Density-matrix conditions for a C₁₂H₁₂ non-Kekulé diradical with one square in the Hubbard model

The molecule is C₁₂H₁₂, with the SMILES [CH2]C(=C)C(=C)C(=C)C1=CC([CH2])=C1. Its 12 carbons, numbered in that order, have one π orbital each, and the 12 bonds are 1–2–3, 4–5, 6–7, 8–9–10–11, 2–4, 4–6, 6–8, 8–12 and 10–12. The Hamiltonian is H = −t Σ hᵢⱼ + U Σ nᵢ↑nᵢ↓, where hᵢⱼ = Σσ (c†ᵢσ cⱼσ + h.c.) hops along a bond. Here t = 1 and U = 2, so energies are in units of t.

We bound E₀, the lowest energy of this finite lattice model with 12 π electrons and any spin, by minimizing ⟨H⟩ under conditions that every two-electron density matrix obeys. The dual solutions are verified in interval arithmetic.

Bounds are rounded outwards (lower ones down, upper ones up, after a tiny safety margin that can shift even round values). Gaps, gains and their percentages come from the printed numbers.

The Hückel levels are ±2.363, ±1.978, ±1.335, ±0.723, ±0.443 and 0 (twice), so 12 free electrons leave an open shell, with two in the two orbitals at 0. The best determinant found, which breaks spin symmetry with |n↑ − n↓| up to 0.71, gives E₀ ≤ −8.500 and a Lanczos vector of spin 0 over 853,776 determinants gives E₀ ≤ −9.172, a correlation energy of 0.672.

Averaged over spin rotations and the four permutations of the atoms that preserve H, the one- and two-electron density matrices have 2967 distinct entries, which fix ⟨H⟩ and are tied by ⟨Σnᵢ⟩ = 12 and ⟨c†c(Σnᵢ − 12)⟩ = 0. Condition D asks for ⟨A†A⟩ ≥ 0 for every combination A of products cc, which gives blocks of 78 singlet and 66 triplet pairs. Alone, it lets all 66 electron pairs take the ground state of two electrons with the one-body terms divided by 11. That energy is at least −0.3989 for a singlet and −0.3948 for a triplet, so E₀ ≥ 66×(−0.3989) = −26.3274. This puts 9.42 electrons in one orbital.

Q does the same for c†c†, and G for c†c less a constant, with 144 charge and 144 spin operators. T1 and T2 ask for ⟨A†A + AA†⟩ ≥ 0 with A made of ccc or of c†cc, in which three-electron terms cancel. Here their terms lie on at most two atoms or on one of the 17 connected triples. Symmetry splits the blocks further.

conditions | largest block | seconds | E₀ ≥ | gap/correlation energy
DQ | 57 | 13 | −10.912 | 259%
DG | 102 | 29 | −9.414 | 36%
DQG | 102 | 34 | −9.373 | 30%
DQG + T1 | 115 | 41 | −9.302 | 19%
DQG + T2 terms within a bond | 102 | 36 | −9.373 | 30%
DQG + T2 terms on any two atoms | 286 | 52 | −9.301 | 19%
DQG + T1 + T2 | 355 | 87 | −9.255 | 12%

The optima found violate the missing conditions by these lowest eigenvalues, for A with a unit vector of coefficients over distinct products of spin orbitals.

optimum | Q (singlet, triplet) | G (charge, spin) | T1 (spin ½, 3/2) | T2 (spin ½, 3/2)
D | −4.8, −4.8 | −22, −47 | −3.8, −2.6 | −23, −22
DQ | imposed | −0.53, −0.45 | −0.077, −0.034 | −0.50, −0.39
DG | −0.063, −0.0064 | imposed | −0.043, −0.020 | −0.060, −0.021
DQG | imposed | imposed | −0.012, −0.017 | −0.019, −0.018
DQG + T1 | imposed | imposed | imposed | −0.022, −0.0075

A most violated T2 operator at the DQG optimum has 18%, 82% and 0% of its weight on one, two and three atoms. Of the 0.118 that T1 and T2 gain together, T1 alone brings 60% and T2 within bonds 0%. Taking one block out of DQG lowers its unrounded bound by 0.225 for G's spin block, 0.082 for G's charge block, 0.037 for D's singlets and 0.037 for Q's singlets, and by under 0.001 for D's triplets or Q's triplets. Some of the uncertified optimal moments compare with the symmetry-averaged trial state's as follows.

moment | DQ | DQG | all five | trial state
⟨n₁↑n₁↓⟩ | 0.053 | 0.097 | 0.102 | 0.106
⟨n₂↑n₂↓⟩ | 0.088 | 0.172 | 0.181 | 0.184
⟨n₄↑n₄↓⟩ | 0.080 | 0.166 | 0.174 | 0.178
⟨n₅↑n₅↓⟩ | 0.074 | 0.130 | 0.133 | 0.140
⟨n₆↑n₆↓⟩ | 0.083 | 0.168 | 0.178 | 0.182
⟨h₁₂⟩ | 1.230 | 1.198 | 1.199 | 1.213
⟨h₂₄⟩ | 0.625 | 0.731 | 0.734 | 0.697
⟨h₄₅⟩ | 1.592 | 1.492 | 1.498 | 1.539
⟨h₄₆⟩ | 0.673 | 0.765 | 0.764 | 0.735
⟨h₆₇⟩ | 1.555 | 1.429 | 1.444 | 1.493
⟨S₁·S₂⟩ | −0.662 | −0.283 | −0.268 | −0.266
⟨S₂·S₄⟩ | −0.155 | −0.099 | −0.091 | −0.073
⟨S₄·S₅⟩ | −0.952 | −0.387 | −0.385 | −0.394
⟨S₄·S₆⟩ | −0.186 | −0.101 | −0.091 | −0.082
natural occupation 5 | 1.906 | 1.780 | 1.767 | 1.810
natural occupation 6 | 1.000 | 1.000 | 1.000 | 1.000
natural occupation 7 | 1.000 | 1.000 | 0.999 | 1.000
natural occupation 8 | 0.094 | 0.220 | 0.232 | 0.190

As U varies, the first three rungs give these lower bounds.

U | best determinant | trial spin | E₀ ≤ | DQ | DG | DQG | last gap/correlation energy
−4 | −29.395 | 0 | −30.390 | −264.001 | −30.974 | −30.844 | 46%
1 | −10.965 | 0 | −11.185 | −11.945 | −11.264 | −11.250 | 30%
2 | −8.500 | 0 | −9.172 | −10.912 | −9.414 | −9.373 | 30%
4 | −5.395 | 0 | −6.390 | −9.535 | −6.914 | −6.844 | 46%
8 | −2.919 | 0 | −3.732 | −7.862 | −4.377 | −4.328 | 73%
16 | −1.489 | 0 | −1.967 | −6.020 | −2.471 | −2.455 | 102%